Delsarte–Yudin bounds for 39 particles on the sphere S⁵ with the soft-core repulsion 1/(1 + r⁶)

N = 39 classical particles lie on the unit sphere in ℝ⁶, and r is the chord between two. The energy E sums 1/(1 + r⁶) over all 741 pairs, and E₀ is its minimum. Particles may coincide.

Bounds are rounded outwards (lower ones down, upper ones up). Gaps and the slack on the trial come from the printed bounds, and shares of the slack are rounded so that they add up.

Write 1/(1 + r⁶) as f(t), with t = x·y = 1 − r²/2. The zonal polynomials of S⁵ are P₁ = t, P₂ = (6t² − 1)/5, P₃ = (8t³ − 3t)/5, P₄ = (80t⁴ − 48t² + 3)/35, P₅ = (24t⁵ − 20t³ + 3t)/7, … By the addition theorem, each structure factor S_k = 1 + (2/39) Σ_pairs P_k(t) is a sum of squares. For h = Σ c_k P_k,
E = 760.5 c₀ − 19.5 h(1) + Σ_pairs (f − h) + 19.5 Σ_(k≥1) c_k S_k,
so E₀ ≥ 760.5 c₀ − 19.5 h(1) if h ≤ f and c₁, c₂, … ≥ 0. Numerically f = 0.211 + 0.493 P₁ + 0.493 P₂ + 0.200 P₃ − 0.115 P₄ − 0.235 P₅ − 0.159 P₆ + … The negative P₄ term rules out h = f.

Linear programs find h, and interval arithmetic proves h ≤ f. The dual optimum (uncertified) gives a particle w partners at each contact point t, and its first negative S_k shows the least degree worth trying next.
degree | t (w) with w ≥ 0.01 | f(t) | lower bound | next S_k ≤ −0.002 (k ≤ 14) | seconds
1 | −0.026 (38) | 0.104 | 76.8 | S₂ = −6.6 | 0.05
2 | −1 (5), 0.122 (33) | 0.015, 0.156 | 101.6 | S₃ = −6.3 | 0.04
3 | −0.808 (5.4), 0.05 (30.7), 1 (1.9) | 0.021, 0.127, 1 | 114.75 | – | 0.03

The best of 300 descents puts the particles on 18 sites, to within r = 0.02: 1 site holding 4, 1 site holding 3 and 16 sites holding 2. Pairs of sites lie at t = −1 (×1), −0.600 (×40), −0.017 (×16), 0.017 (×16), 0.200 (×80). Its S_k start 0.0052, 0.0096, 0.045, 3.5, 3.5, 2.2. Its verified energy gives 114.75 ≤ E₀ ≤ 117.53. Random positions average 156.37, so the correlation energy (the amount that the upper bound saves) is 38.84. Relative to the correlation energy, the gap is 105% at degree 1, 41% at 2 and 7.2% at 3.

A short certificate is exactly
h = 0.1762 + 0.379 P₁ + 0.329 P₂ + 0.115 P₃,
with h ≤ f proved on 15 subintervals. It has h(1) = 0.9992 against f(1) = 1, so E₀ ≥ 114.51. Its slack on the trial is 3.02. From unrounded values, the S_k supply 6.7% of that, including S₃ (3.4%). The table shares out the rest, assigning the trial's pairs to the nearest local minimum of f − h.
t | P₁, P₂, P₃ | f | h | pairs | share of slack
−0.815 | −0.815, 0.597, −0.377 | 0.0205 | 0.0204 | 172 | 16.7%
0.05 | 0.05, −0.197, −0.03 | 0.1272 | 0.1269 | 544 | 75.9%
1 | 1, 1, 1 | 1.0000 | 0.9992 | 25 | 0.7%

The same h gives E₀ ≥ 0.0881N² − 0.4996N for every N.
N | lower | trial's sites × occupancy | upper
37 | 102.12 | 2×3 + 15×2 + 1×1 | 104.89
38 | 108.23 | 3×3 + 14×2 + 1×1 | 111.43
39 | 114.51 | 1×4 + 1×3 + 16×2 | 117.53
40 | 120.97 | 4×3 + 14×2 | 124.53
41 | 127.61 | 1×4 + 3×3 + 14×2 | 131.27

Must particles come close? If all pairs have r ≥ r₀, h ≤ f is only needed there, and degree 14 gives E ≥ 115.97 for r₀ = 0.2, E ≥ 117.50 for r₀ = 0.3 and E ≥ 119.61 for r₀ = 0.4. The last exceeds the upper bound, so every ground state has a pair with r < 0.4.